7 particles with the Coulomb repulsion 1/r in a periodic 2D cell

7 identical classical particles lie in a periodic cell of area 7, which is a rhombus with cos γ = 1/4. They and their images interact by v(r) = 1/r, in a uniform neutralizing background. Enclose e₀, the least value of the energy per particle e.

Bounds, including those on the frustration, are rounded outwards (lower ones down, upper ones up). Gaps come from the printed bounds.

The edges are 2.689, 2.689, and the wave exp(2πik·x) with indices (n₁ n₂) has k² = q/13.555, where q = 2n₁² + 2n₂² − n₁n₂. Take Ewald's split v = s + w with s = erfc(√π r)/r, and let a hat denote the Fourier transform. Then e = b + ½ Σ s(r) + ½ Σ m ŵ(k). The first sum is over a particle's partners and images, averaged over particles, and the second over k ≠ 0, with m = |Σ exp(2πik·x)|²/49. The constant is b = [−ŝ(0) − w(0)]/2 = −2. Both sums are nonnegative, and a particle's own images give 1.18×10⁻¹¹, so e₀ ≥ −2.0000.

A Bravais lattice fits if its reciprocal basis has integer indices with determinant ±7. The best found are:
basis | q | first three r (partners) | ½ Σ s | ½ Σ m ŵ | e, at most
(2 −1) (1 3) | 12, 17 | 0.941 (2), 1.12 (2), 1.215 (2) | 0.02591 | 0.02591 | −1.9481
(1 2) (3 −1) | 8, 23 | 0.768 (2), 1.303 (2), 1.488 (2) | 0.07161 | 0.07161 | −1.8567
(1 −1) (4 3) | 5, 38 | 0.607 (2), 1.215 (2), 1.674 (4) | 0.213 | 0.213 | −1.574
(1 1) (4 −3) | 3, 62 | 0.47 (2), 0.941 (2), 1.411 (2) | 0.53 | 0.53 | −0.94
None of 304 numerical descents beats the first.

Following Delsarte and Yudin, move a function g(x) = Σ g_k cos(2πk·x)/7 from the first sum to the second. Both stay nonnegative if g lies below s summed over images and g_k ≥ −ŵ(k), and the bound rises by [g₀ − g(0)]/2. Linear programs find g, and Taylor bounds on boxes prove the inequality. Gaps are relative to the 0.0519 between b and the upper bound. Unused waves have g_k = 0, so their ½ Σ m ŵ is dropped, which is listed for the best trial on the same scale. The relaxed (dual) optimum can give an unused wave an impossible m ≤ −0.002, and the first with k² < 5.5 is named.
q up to | waves | lower bound | gap | dropped | violated | seconds
3 | 6 | −1.9883 | 77% | 50% | m(1 −1) = −0.56 | 0.09
8 | 16 | −1.9783 | 58% | 50% | m(3 −1) = −0.13 | 0.1
12 | 22 | −1.9647 | 32% | 12% | m(3 −1) = −0.23 | 0.1
30 | 46 | −1.9552 | 14% | under 0.1% | m(3 −2) = −0.11 | 0.1
45 | 68 | −1.9544 | 12% | under 0.1% | – | 0.3
68 | 114 | −1.9544 | 12% | under 0.1% | – | 0.1
So −1.9544 ≤ e₀ ≤ −1.9481.

Some waves of the best certificate, with m averaged over those related by symmetry (uncertified; 0 means zero within the solvers' tolerance):
indices | number | q | k | ŵ | ŵ + g_k | m, relaxed | m, trial
(1 0) | 4 | 2 | 0.384 | 0.874 | 0.866 | 0 | 0
(1 1) | 2 | 3 | 0.470 | 0.507 | 0.483 | 0 | 0
(1 −1) | 2 | 5 | 0.607 | 0.211 | 0.182 | 0 | 0
(2 0) | 4 | 8 | 0.768 | 0.0705 | 0.0409 | 0 | 0
(2 1) | 4 | 8 | 0.768 | 0.0705 | 0.0372 | 0 | 0
(2 −1) | 4 | 12 | 0.941 | 0.0195 | 0 | 0.24 | 0.50
(2 2) | 2 | 12 | 0.941 | 0.0195 | 0 | 0.27 | 0
(3 1) | 4 | 17 | 1.120 | 0.00446 | 0 | 0.68 | 0.50
(3 0) | 4 | 18 | 1.152 | 0.00336 | 0 | 0.16 | 0
(2 −2) | 2 | 20 | 1.215 | 0.00192 | 0 | 0.55 | 0
(3 2) | 4 | 20 | 1.215 | 0.00192 | 0 | 0.11 | 0.50
(3 −1) | 4 | 23 | 1.303 | 0.000840 | 0.00047 | 0 | 0
Over all waves, and from unrounded values, the trial's ½ Σ (ŵ + g_k) m is under 1% of the gap, and its pairs' s − g is the rest.

The infinite triangular crystal has e = −1.9605. This cell provably frustrates it, by between 0.0061 and 0.013 per particle.